A Landau-level droplet of nine bosons at L = 37 with Coulomb repulsion: bounds from smaller clusters

Nine bosons in the plane are restricted to one Landau level, with orbitals of angular momentum 0, 1, 2, … and total angular momentum L = 37, which leaves 8,824 states. A pair of relative angular momentum m (even) has the energy V_m = (2m − 1)!!/(2m)!!, which is 1/r in the lowest level, scaled. Bound the least interaction energy E.

Bounds are rounded outwards (lower ones down, upper ones up), the certificate's constant down, and the first term of each S(x) up. Gaps come from the printed numbers.

The energy is Σ V_m n_m, where n_m ≥ 0 is the mean number of pairs with that m, so conditions on the n_m bound it from below. The m of the 36 pairs sum to 9/2 times the part of L that isn't in the centre of mass, so Σ m n_m ≤ 9·37/2 = 166.5, a mean m ≤ 37/8. The optimum, on the convex hull of V_m, is n₄ = 24.75 and n₆ = 11.25, with V₄ = 35/128 and V₆ = 231/1024, so E ≥ 24.75·(35/128) + 11.25·(231/1024) → 9.30.

The guiding-centre structure factor at wave number √x is a mean square. Averaged over directions, that says S(x) = 4.5 exp(x/2) + Σ n_m L_m(x) ≥ 0, with Laguerre's L_m. With the first term rounded up, that optimum has S(0.7) ≈ 6.39 + 24.75·(−0.549) + 11.25·(−0.527) ≈ −13.1. Imposing it at 19 points up to x = 5 gives 11.51, at n₀ ≈ 1.37, n₂ ≈ 18.21, n₆ ≈ 8.60, n₁₀ ≈ 7.68 and n₁₂ ≈ 0.141 (rounded afterwards). The rounded certificate is V_m ≥ 0.6074 − 0.044 m + 0.338 L_m(0.8) + 0.0232 L_m(2) + 0.031 L_m(2.5) for m = 0, 2, …, 36, so E ≥ 36·0.6074 − 0.044·166.5 − 0.338·6.72 − 0.0232·12.24 − 0.031·15.71 ≥ 11.49. The unrounded certificate, which isn't printed, proves the stronger 11.51.

Clusters give another bound. Let e_k(M) be the least energy of k particles with angular momentum M. Any k of the nine have the same energy per pair as the whole, and a mean internal M ≤ 37(k − 1)/8, so the lower convex hull of e_k over all M ≤ 37 bounds that energy. Only M near the mean are listed, but the hull also takes in the others, bounded by diagonalization or by the hull for k − 1.
k = 3, mean M ≤ 37/4: for M = 5 to 14, e₃ ≥ 1.5395, 0.9897, 0.9897, 0.9259, 0.8102, 0.8102, 0.7854, 0.6984, 0.6984, 0.6811. The hull rests on M = 9 and 12, so E ≥ (36/3)·[(11/12)·0.8102 + (1/12)·0.6984] ≥ 9.61.
k = 4, mean M ≤ 111/8: for M = 9 to 18, e₄ ≥ 2.4446, 2.3707, 2.3125, 1.8092, 1.8092, 1.7522, 1.672, 1.569, 1.569, 1.5241. The hull rests on M = 12 and 16, so E ≥ (36/6)·[(17/32)·1.8092 + (15/32)·1.569] ≥ 10.17.
k = 5, mean M ≤ 37/2: for M = 14 to 23, e₅ ≥ 3.8939, 3.4908, 3.4728, 3.4164, 3.3452, 3.2743, 2.8069, 2.8069, 2.7548, 2.6842. The hull rests on M = 15 and 20, so E ≥ (36/10)·[(3/10)·3.4908 + (7/10)·2.8069] ≥ 10.84.
k = 6, mean M ≤ 185/8: for M = 19 to 28, e₆ ≥ 5.728, 5.272, 5.268, 5.2108, 5.0784, 4.6995, 4.639, 4.6286, 4.5562, 4.4835. The hull rests on M = 20 and 24, so E ≥ (36/15)·[(7/32)·5.272 + (25/32)·4.6995] ≥ 11.57.

From above, the best single configuration, in the orbitals 0³ 5⁵ 12¹ (exponents are occupations), has n₀, n₂, …, n₁₄ ≈ 6.87, 11.73, 7.30, 2.56, 2.33, 3.31, 0.54, 0 and, from all its unrounded n_m, E ≤ 15.17. Diagonalization gives 3.57, 13.07, 5.41, 5.39, 3.64, 2.39, 1.46, 0.71 and E ≤ 12.70.
bound | largest matrix | E ≥ | gap/12.70 | time
pairs | 1 | 9.30 | 27% | –
pairs and S(x) | 1 | 11.51 | 9.4% | 10 ms
k = 3 | 24 | 9.61 | 24% | 10 ms
k = 4 | 108 | 10.17 | 20% | 20 ms
k = 5 | 603 | 10.84 | 15% | 0.3 s
k = 6 | 1360 | 11.57 | 8.9% | 2 s

For L = 34 to 39, the best of these methods, rerun at each L (reaching k = 5, 5, 5, 6, 6 and 5, with clusters capped at 1,600 states), put E in [12.11, 13.39], [11.91, 13.09], [11.71, 13.00], [11.57, 12.70], [11.36, 12.59], [11.15, 12.33].